13 quantum particles joined as a ternary tree of depth two: bounds from springs

13 distinguishable particles of mass 1, except that number 13 has mass 4, move in the two-dimensional continuum at zero total momentum. They are bonded along 1–2, 1–3, 1–4, 2–5, 2–6, 2–7, 3–8, 3–9, 3–10, 4–11, 4–12, 4–13, and H = Σpᵢ²/2mᵢ + Σ_bonds v(r), with ħ = 1. Bound the ground-state energy E for v = √r and v = r³.

Bounds are rounded outwards (lower ones down, upper ones up), and the constants in their formulas in the safe direction. Percentages come from the printed numbers.

If the kinetic energy is at least Σap², with each p conjugate to its bond, then E is at least the sum of the lowest levels e(a) of ap² + v. The naive split divides each particle's 1/2m equally among its bonds. Any springs kr²/2 on the bonds give a split that wastes nothing: if their ground state has ⟨r²⟩ = D on a bond, then a = kD²/2 and p = Σₗ⟨rₗ·r⟩pₗ/⟨r²⟩ (optimized Hall–Post). In the tables D, a and e are rounded down in turn, and sums count each bond of a row. For k = 1 the normal modes' z = ω² solve (z − 1)⁵(z² − 5z + 1)(4z⁵ − 53z⁴ + 232z³ − 370z² + 167z − 16) = 0, and are 0.131, 0.209, 0.515, 1, 1, 1, 1, 1, 2.24, 4.67, 4.79, 5.70, so Σω = ΣD ≈ 14.77.
bonds | naive a | D | a
1–2, 1–3 | 1/6 + 1/8 = 7/24 | 1.151243 | 0.662680
1–4 | 1/6 + 1/8 = 7/24 | 1.133106 | 0.641964
2–5, 2–6, 2–7, 3–8, 3–9, 3–10 | 1/8 + 1/2 = 5/8 | 1.303154 | 0.849105
4–11, 4–12 | 1/8 + 1/2 = 5/8 | 1.297405 | 0.841629
4–13 | 1/8 + 1/8 = 1/4 | 0.918816 | 0.422111

For v = √r, scaling gives e(a) ≥ 1.51575 a^(1/5). The best springs obey k ∝ 1/D^(3/4), solved by iteration (0.2 s) and rounded.
bond | naive e | e at k = 1 | tuned k | D | a | e
1–2 (×2) | 1.184 | 1.39600 | 0.78 | 1.31142 | 0.67073 | 1.39938
1–4 | 1.184 | 1.38717 | 0.8 | 1.26662 | 0.64173 | 1.38706
2–5 (×6) | 1.379 | 1.46696 | 0.68 | 1.57660 | 0.84512 | 1.46558
4–11 (×2) | 1.379 | 1.46437 | 0.69 | 1.54871 | 0.82748 | 1.45941
4–13 | 1.148 | 1.27559 | 1 | 0.94248 | 0.44413 | 1.28863
Summing over bonds gives E ≥ 15.732 (naive), 17.18526 (k = 1) and 17.18675 (tuned k). Parabolas α + 0.354 kr²/2 that touch v lie above it, so envelope theory gives Σα + Σω ≤ 11.223 + 12.572 × √0.354, and E ≤ 18.704. A Gaussian with variances sD has ⟨H⟩ ≤ 3.1429/s + 14.165 s^(1/4), so E ≤ 17.289 at s = 0.909. Write it as exp(−ρ²/4s). Any function of this hyperradius ρ sees at most −0.52382∇² + 6.4503 √ρ in 24 dimensions, the operator that reproduces those terms, so E ≤ 17.277. On a tree, a product of two-body ground states has no cross terms, so E ≤ 11 e(1) + e(5/8) ≤ 18.054, as e(1) ≤ 1.51576.
Thus 17.18675 ≤ E ≤ 17.277. Relative to the best upper bound, the three splits fall short by 8.9%, 0.53% and 0.52%, and the envelope misses by 8.3%. Tuning the springs closes 2% of the gap left at k = 1.

For v = r³, scaling gives e(a) ≥ 2.18746 a^(3/5). The best springs obey k ∝ √D, solved by iteration (0.2 s) and rounded.
bond | naive e | e at k = 1 | tuned k | D | a | e
1–2 (×2) | 1.044 | 1.70892 | 0.95 | 1.178127 | 0.659292 | 1.70367
1–4 | 1.044 | 1.67666 | 0.95 | 1.163319 | 0.642822 | 1.67801
2–5 (×6) | 1.649 | 1.98297 | 1 | 1.304228 | 0.850505 | 1.98493
4–11 (×2) | 1.649 | 1.97247 | 1 | 1.301123 | 0.846460 | 1.97926
4–13 | 0.952 | 1.30375 | 0.87 | 0.975302 | 0.413778 | 1.28825
Summing over bonds gives E ≥ 17.276 (naive), 22.24101 (k = 1) and 22.24170 (tuned k). Parabolas α + 2.68 kr²/2 that touch v lie below it, so envelope theory gives Σα + Σω ≥ −4.004 + 14.619 × √2.68, and E ≥ 19.928. A Gaussian with variances sD has ⟨H⟩ ≤ 3.6550/s + 62.718 s^(3/2), so E ≤ 22.335 at s = 0.273. Functions of its hyperradius see at most −0.60917∇² + 0.51746 ρ³ in 24 dimensions, so E ≤ 22.321. On a tree, a product of two-body ground states has no cross terms, so E ≤ 11 e(1) + e(5/8) ≤ 25.713, as e(1) ≤ 2.18747.
Thus 22.24170 ≤ E ≤ 22.321. Relative to the best upper bound, the three splits fall short by 23%, 0.36% and 0.36%, and the envelope misses by 11%. Tuning the springs closes under 1% of the gap left at k = 1.